An electron in a plane with charges 2 and −1 at a separation of 0.15: finding a lower bound with a short, complete proof

An electron moves in the xz plane around two fixed point charges on the z axis: A, of charge 2, at z = −0.075, and B, of charge −1, at z = 0.075. Its distances are a from A and b from B. E is the ground-state energy. In atomic units, without the constant Coulomb energy between A and B,
  H = −∇²/2 + V, with V = 1/b − 2/a.
A large variational calculation gives E ≈ −3.18031 (computed), and the continuum starts at 0. The task is to prove a lower bound without a basis set.

Use the elliptic coordinates λ = 20(a + b)/3 and μ = 20(a − b)/3, and let p = λ² − μ², so that λ ≥ 1, −1 ≤ μ ≤ 1 and V = 40μ/p − 40λ/(3p). The lowest state is unique and has no nodes, so it is a function of λ and μ. With Δ = ∇²,
  |∇λ|² = 1600(λ² − 1)/(9p), |∇μ|² = 1600(1 − μ²)/(9p), ∇λ·∇μ = 0, Δλ = 1600λ/(9p), Δμ = −1600μ/(9p).

The local energy of φ = exp(−S) is
  W = Hφ/φ = V + ΔS/2 − |∇S|²/2.
For any state ψ of this form, integration by parts gives ⟨ψ|H − W|ψ⟩ = ∫|∇ψ − ψ∇φ/φ|²/2 ≥ 0, so E ≥ inf W (Barta's inequality). Here S must be finite inside the region. It may have cusps, but no kink across a line, which would add a delta function to W. To be checked by hand, the proof must be short, so allow at most 20 terms in the numerator of W minus a constant, as one fraction in λ and μ. Limits are for ε → 0⁺. Proved bounds are rounded outwards.

A beam search adds simple terms to S one at a time, within that limit, with constants sized from the variational calculation. At each step it keeps up to three forms of S, judged by their gap to the computed E and the length of the numerator, and in all it tries about 110. The steps below retrace the start of the winning form, and show in hindsight that all but the last fall short of the final bound. Each new term is compared with others that are picked afterwards, from those that do clearly worse, or from the best few of those that are too long for the search.

Start with S = αλ + βμ, for which
  W = −800α²(λ² − 1)/(9p) − 800β²(1 − μ²)/(9p) + 40(20α − 3)λ/(9p) + 40(9 − 20β)μ/(9p).
A search over simple configurations finds a few that bound inf W from above.
  At λ = 1, μ = −0.5 (between A and B, 0.038 from A), W is W₁ = −800β²/9 + 3200α/27 + 1600β/27 − 400/9.
  At λ = 1/ε + 1, μ = −1 (far away, on the axis, on the side of A), W tends to W₂ = −800α²/9.
So inf W ≤ W₁/3 + 2W₂/3 = −1600α²/27 − 800β²/27 + 3200α/81 + 1600β/81 − 400/27 = −400/81 − 1600(3α − 1)²/243 − 800(3β − 1)²/243. Whatever the coefficients, that is at most −4.9.

Some candidates for a term γf, with all the coefficients optimized (computed):
  f | terms in the numerator | best γ | inf W
  ln(3 + λ) | 11 | 0.24 | −3.94
  ln(20 + λ² − μ²) | 22 | 0.095 | −5.35
  μ²/(10 + λ) | 24 | 0.24 | −4.64
  λμ | 7 | no gain (meaning under about 1% of what is left to gain)
  ln(λ² + μ²) | 19 | 0.030 | −4.01
  ln(20 + λ²) | 13 | 0.097 | −5.14
Another candidate within the limit, λ/(5 + λ), does better at this step. But the winning form has f = ln(3 + λ), for which Δf = (1600λ/(3 + λ) − 1600(λ² − 1)/(3 + λ)²)/(9p), so that S = αλ + βμ + γ ln(3 + λ) and
  W = −800β²(1 − μ²)/(9p) + 40(20α − 3)λ/(9p) + 40(9 − 20β)μ/(9p) + 800γλ/(9p(3 + λ)) − 800γ(λ² − 1)/(9p(3 + λ)²) − 800(α + γ/(3 + λ))²(λ² − 1)/(9p).
A search over simple configurations finds a few that bound inf W from above.
  At λ = 1, μ = −0.5 (between A and B, 0.038 from A), W is W₁ = −800β²/9 + 3200α/27 + 1600β/27 + 800γ/27 − 400/9.
  At λ = 3.5, μ = −0.5 (0.23 from A), W is W₂ = −250α²/3 − 1000αγ/39 − 50β²/9 − 1000γ²/507 + 700α/27 + 100β/27 + 9200γ/4563 − 50/9.
So inf W ≤ 9W₁/61 + 52W₂/61 = −13000α²/183 − 4000αγ/183 − 9800β²/549 − 4000γ²/2379 + 65200α/1647 + 19600β/1647 + 130400γ/21411 − 6200/549, which is concave. Whatever the coefficients, that is at most −3.79.

Some candidates for a term δf, with all the coefficients optimized (computed):
  f | terms in the numerator | best δ | inf W
  λ² | 13 | no gain
  ln(λ) | 13 | 0.013 | −3.88
  μ² | 17 | 0.025 | −3.40
  1/λ | 15 | −0.0062 | −3.89
  ln(1 + μ²) | 27 | 0.037 | −3.57
The winning form has f = μ², for which Δf = 3200(1 − 2μ²)/(9p), so that S = αλ + βμ + γ ln(3 + λ) + δμ².
The winning form has one more term, ln(λ), which raises inf W to about −3.35 (computed). But no short proof is found beyond this step, so stop here.
This step's optimum has α ≈ 0.187, β ≈ 0.415, γ ≈ 0.192 and δ ≈ 0.0250. To leave room to round the coefficients, aim for E ≥ −3.43. No short proof of that is found, so settle for E ≥ −3.5.

Round the coefficients to fractions one at a time, optimizing the rest again. Repeat with larger denominators, and keep the shortest proof found. With S = 0.19λ + 0.415μ + 0.19 ln(3 + λ) + 0.025μ²,
  p(V + 3.5) = 7λ²/2 − 40λ/3 + 40μ − 7μ²/2
  pΔS/2 = 152λ/9 + 152λ/(9(3 + λ)) − 152(λ² − 1)/(9(3 + λ)²) + 40/9 − 332μ/9 − 80μ²/9
  p|∇S|²/2 = 800(0.19 + 0.19/(3 + λ))²(λ² − 1)/9 + 800(1 − μ²)(83/200 + μ/20)²/9
The variables separate, as p(W + 3.5) = F + G with
  F = 32λ/9 + 7λ²/2 + 152λ/(9(3 + λ)) − 152(λ² − 1)/(9(3 + λ)²) − 800(0.19 + 0.19/(3 + λ))²(λ² − 1)/9
  G = −4889/450 − 26μ/45 + 607μ²/225 + 166μ³/45 + 2μ⁴/9
Numerically, F is lowest near λ = 1.00, at 11.28, and G near μ = −1.00, at −11.06. As p > 0, it is enough to prove F ≥ 11.2 and G ≥ −11.2.
Clearing the denominators of F,
  N = 450(3 + λ)²(F − 11.2) = −14656 + 18512λ − 2925λ² − 502λ³ + 131λ⁴
Put λ = 1 + w, with w ≥ 0. Then
  N = 560 + 11680w − 3645w² + 22w³ + 131w⁴
Rounding each coefficient down gives N ≥ 2Q, where
  Q = 280 + 5500w − 1850w² + 11w³ + 65w⁴
    Its terms come closest to cancelling near w = 3.5, so try simple squares, including some that are small there, and choose among them by linear programming:
    = 100w(7 − 2w)² + 65w²(3 − w)² + 280 + 600w + 365w² + w³
Clearing the denominators of G,
  M = 450(11.2 + G) = 151 − 260μ + 1214μ² + 1660μ³ + 100μ⁴
Put μ = 1 − 2v, with 0 ≤ v ≤ 1. Then
  M = 2865 − 15096v + 27176v² − 16480v³ + 1600v⁴ = 2000(1 − 2v)²(1 − v) + 860(1 − 3v + 2v²)² + 4v(1 + 460v²)(1 − v) + 5 + 60v
In the final forms, every term is a product of squares and of factors that are nonnegative in the allowed ranges, so W ≥ −3.5 everywhere, and E ≥ −3.5.